Delsarte–Yudin and Cohn–Woo three-point bounds for 75 particles on the sphere S¹⁰ with the Riesz repulsion 1/r⁵

N = 75 classical particles lie on the unit sphere in ℝ¹¹, and r is the chord between two. The energy E sums 1/r⁵ over all 2775 pairs, and E₀ is its minimum.

Bounds are rounded outwards (lower ones down, upper ones up). The percentages that pairs and triples leave or close come from the printed bounds.

With t = x·y = 1 − r²/2, a pair has f(t) = 1/(2 − 2t)^(5/2). The zonal polynomials of S¹⁰ are P₁ = t, P₂ = (11t² − 1)/10, P₃ = (13t³ − 3t)/10, P₄ = (65t⁴ − 26t² + 1)/40, … By the addition theorem, each structure factor S_k = 1 + (2/75) Σ_pairs P_k(t) is a sum of squares. For h = Σ c_k P_k,
E = 2812.5 c₀ − 37.5 h(1) + Σ_pairs (f − h) + 37.5 Σ_(k≥1) c_k S_k,
so E₀ ≥ 2812.5 c₀ − 37.5 h(1) if h ≤ f and c₁, c₂, … ≥ 0.

Where should h touch f? The uniform moments are ⟨t^j⟩ = 0, 1/11, 0, 3/143, … If S₁ to S_m vanished, a particle's 74 partners would have Σ t^j = 75⟨t^j⟩ − 1 = −1, 64/11, −1, 82/143, … up to j = m. Rule m, the Gauss or Radau quadrature for these sums, puts w partners at each root t of a polynomial. As f's derivatives are nonnegative, its Hermite interpolant there is an h ≤ f. Each has c_k ≥ 0, and proves E₀ ≥ 37.5 Σ w f. The last column is the rule's own 1 + Σ w P_(m+1)(t), which no real configuration can make negative. All entries are calculated from the unrounded t and w.
m | polynomial | t (w) | f(t) | lower bound | S_(m+1)
1 | 74t + 1 | −0.014 (74) | 0.1709 | 474 | −6.4
2 | (t + 1)(803t − 53) | −1 (5.52), 0.066 (68.48) | 0.03125, 0.2097 | 544.9 | −5.9
3 | 693t² + 110t − 53 | −0.367 (28.53), 0.208 (45.47) | 0.08090, 0.3170 | 627.09 | 0.049
At m = 4 the rule needs w = −0.052 at t = −1. Rule 3 has S₅ = 1.8, S₆ = 1.5, S₇ = 0.60, S₈ = 0.80, S₉ = 1.2, and nothing negative up to k = 16, so by duality those degrees add nothing.

For an explicit h of degree 3, round the nodes to −0.4, −0.4, 0.2, 0.2 (doubled where h is tangent). Calculated unrounded and shown to 5 decimals, f's divided differences are
order 0: 0.07623, 0.07623, 0.30882, 0.30882
order 1: 0.13612, 0.38765, 0.96505
order 2: 0.41922, 0.96233
order 3: 0.90519
h = 0.07623 + 0.13612(t + 0.4) + 0.41922(t + 0.4)² + 0.90519(t + 0.4)²(t − 0.2)
= 0.16878 + 0.47149t + 0.96233t² + 0.90519t³
= 0.25627 + 0.68038 P₁ + 0.87485 P₂ + 0.6963 P₃.
Here f − h = (t + 0.4)²(t − 0.2)² f⁽⁴⁾(ξ)/24 ≥ 0, h(1) = 2.5078 and E₀ ≥ 626.7.

Could real particles follow rule 3? Call its shells A, B. The polynomials ℓ_a = Σ ℓ_ak P_k that are 1 on shell a and 0 on the others are 0.3621 − 1.7379 P₁, 0.6379 + 1.7379 P₁. Sums of their products would be uniform averages, so a pair in shell c, at t, would carry 75 Σ ℓ_ak ℓ_bk P_k(t)/n_k − ℓ_a(1)δ_bc − ℓ_b(1)δ_ac triangles with the other sides a and b, where n_k = 1, 11 counts harmonics. The table uses the unrounded t and ℓ.
ab on c | Gram determinant | count
AA on A | 0.497 | 5.025
AB on A | 0.743 | 22.506
BB on A | 0.747 | 22.962
AA on B | 0.743 | 14.123
AB on B | 0.747 | 14.409
BB on B | 0.888 | 30.06
The counts aren't all integers. About one particle, each of its B partners would see others at azimuthal cosines −0.429 (×14.409), 0.172 (×30.06), so (from the unrounded values) their structure factors on S⁹ would start 0, 0, 0.02, 0.64, 1.78, 1.16.

For three distinct particles x, y, z let u = x·y, v = x·z, p = y·z − uv and q = (1 − u²)(1 − v²). The zonal polynomials of the azimuths about x become Q₀ = 1, Q₁ = p, Q₂ = (10p² − q)/9, Q₃ = (4p³ − pq)/3, Q₄ = (56p⁴ − 24p²q + q²)/33, Q₅ = (224p⁵ − 140p³q + 15pq²)/99, … Averaged over triples, M_k[i, j] = 73⟨u^i v^j Q_k⟩ + ⟨u^(i+j) (1 − u²)^k⟩ is positive semidefinite, by the same addition theorem, and the Gram determinant requires q ≥ p². A semidefinite program adds this up to total degree D, and interval arithmetic verifies its bound.
D | moments | nearest shells t (w) with w > 0.06, uncertified | lower bound | seconds
6 | 22 | −0.37 (28.5), 0.21 (45.5) | no gain | 0.3
8 | 40 | −0.37 (28.5), 0.21 (45.5) | no gain | 0.3
10 | 66 | −0.37 (28.5), 0.21 (45.5) | no gain | 0.6
12 | 101 | −0.37 (28.5), 0.21 (45.5) | no gain | 1.7

The best of 697 numerical descents has, numerically, 46 kinds of site, with t from −0.598 to 0.378. Its verified energy gives 627.09 ≤ E₀ ≤ 635.92. Random positions average 931.5, so the correlation energy (the amount that the upper bound saves) is 295.6. Pairs alone leave 3.0% of the correlation energy. Triples close 0% of that at D = 6, 0% at D = 8, 0% at D = 10 and 0% at D = 12, leaving 3.0%.